Rydberg blockade on a king's graph with vacancies (50 atoms), at detuning Δ = 0.5

50 atoms sit on a square grid of spacing 1 (dots are empty):
  1  2  3  .  4  5  6  7
  8  9 10  . 11  . 12  .
  .  . 13 14 15 16 17 18
 19 20 21  . 22 23 24 25
 26 27 28 29 30 31 32 33
 34 35  .  . 36 37 38 39
 40 41  .  . 42 43 44 45
  .  . 46 47 48 49 50  .
A radius of 1.6 blockades 130 pairs. No such pair may be doubly excited. In units of half the Rabi frequency, H = −Σ σˣᵢ − Δk on the allowed configurations, where k counts excited atoms and Δ = 0.5. Bound the lowest energy E₀.

Bounds, including those on Hψ/ψ, ⟨k⟩ and the cliques' levels, are rounded outwards (lower ones down, upper ones up). Widths come from the printed bounds.

Keeping the blockade only inside the cliques {1,2,8,9}, {3}, {4,5,11}, {6,7,12}, {10,13,14}, {15,16,22,23}, {17,18,24,25}, {19,20,26,27}, {21,28,29}, {30,31,36,37}, {32,33,38,39}, {34,35,40,41}, {42,43,48,49}, {44,45,50}, {46,47} enlarges the space, which can only lower the energy. Each clique is then a superatom whose drive grows as √size, with lowest level −(0.5 + √(0.25 + 4×4))/2 > −2.266, −(0.5 + √(0.25 + 4×3))/2 = −2, −(0.5 + √(0.25 + 4×2))/2 > −1.687 and −(0.5 + √(0.25 + 4×1))/2 > −1.281, so E₀ ≥ −8×2.266 − 5×2 − 1.687 − 1.281 = −31.096. Keeping it inside the larger parts {1…25} and {26…50}, with 18,705 and 12,239 states, certified diagonalization gives E₀ ≥ −14.294 − 13.556 = −27.85.

Off-diagonal elements are ≤ 0, so E₀ ≥ min Hψ/ψ for any ψ > 0 (Barta). The N(k) configurations with k excitations leave at most F(k) atoms free to be excited. Take ψ = 0.65ᵏ. Then Hψ/ψ (last column) is lowest for an excited set that leaves the most free:
k | N | F | −k/0.65 − 0.5k − 0.65F ≥
0 | 1 | 50 | −32.5
1 | 50 | 47 | −32.59
2 | 1095 | 44 | −32.68
3 | 13,882 | 41 | −32.77
4 | 113,463 | 38 | −32.86
5 | 630,416 | 35 | −32.95
6 | 2,447,540 | 32 | −33.04
7 | 6,725,650 | 29 | −33.12
8 | 13,117,121 | 26 | −33.21
9 | 18,059,810 | 23 | −33.3
10 | 17,321,848 | 19 | −32.74
11 | 11,311,547 | 16 | −32.83
12 | 4,843,520 | 12 | −32.27
13 | 1,275,947 | 8 | −31.7
14 | 183,574 | 4 | −31.14
15 | 10,838 | 0 | −30.58
So this ψ gives E₀ ≥ −33.30. From above, ψ = 0.6ᵏ weights the rows by N×0.36ᵏ ≈ 1, 18, 142, 648, 1906, 3812, 5328, 5270, 3700, 1834, 633, 149, 23.0, 2.18, 0.113, 0.00240. The unrounded weights give ⟨k⟩ ≥ 6.484, so E₀ ≤ −(0.5 + 2/0.6)⟨k⟩ ≤ −24.85.

Now let ψ be any function of k. Barta gives E₀ ≥ −32.94 if every ratio r(k) = ψ(k+1)/ψ(k) has F(k)r(k) ≤ 32.94 − 0.5k − k/r(k−1). Rounding each down:
  r(0) = 32.94/50 → 0.6588
  r(1) = (32.94 − 0.5 − 1/0.6588)/47 → 0.65791
  r(2) = (32.94 − 1 − 2/0.65791)/44 → 0.65681
  r(3) = (32.94 − 1.5 − 3/0.65681)/41 → 0.65542
  then 0.6536, 0.65114, 0.64766, 0.64247, 0.63415, 0.61946, 0.62088, 0.6077, 0.59945, 0.59418, 0.59452
and finally 32.94 − 7.5 − 15/0.59452 ≈ 0.21 ≥ 0. This is a tridiagonal eigenproblem with squared off-diagonals (k+1)F(k) = 50, 94, 132, 164, 190, 210, 224, 232, 234, 230, 209, 192, 156, 112, 60. Rayleigh's upper bound replaces F(k) by its mean (k+1)N(k+1)/N(k), giving 50, 87.6, 114, 131, 139, 140, 135, 125, 112, 95.9, 79.0, 61.7, 44.5, 28.2, 13.3.

Barta's and Rayleigh's bounds, each optimized separately, with parameters counted after symmetry and widths relative to the 17.39 that driving provably gains below −7.5:
  ψ(k), from the two tridiagonal eigenvalues (15 parameters): [−32.94, −24.89], 46%
The larger parts do better from below, and narrow that to [−27.85, −24.89], 17%.

Elsewhere ψ(k) gives [−10.77, −9.71] at Δ = −4, [−28.70, −21.91] at Δ = 0, [−48.15, −37.69] at Δ = 2 and [−302.98, −300.66] at Δ = 20. For large Δ the ends approach −15Δ − 60/Δ and −15Δ − 13.3/Δ.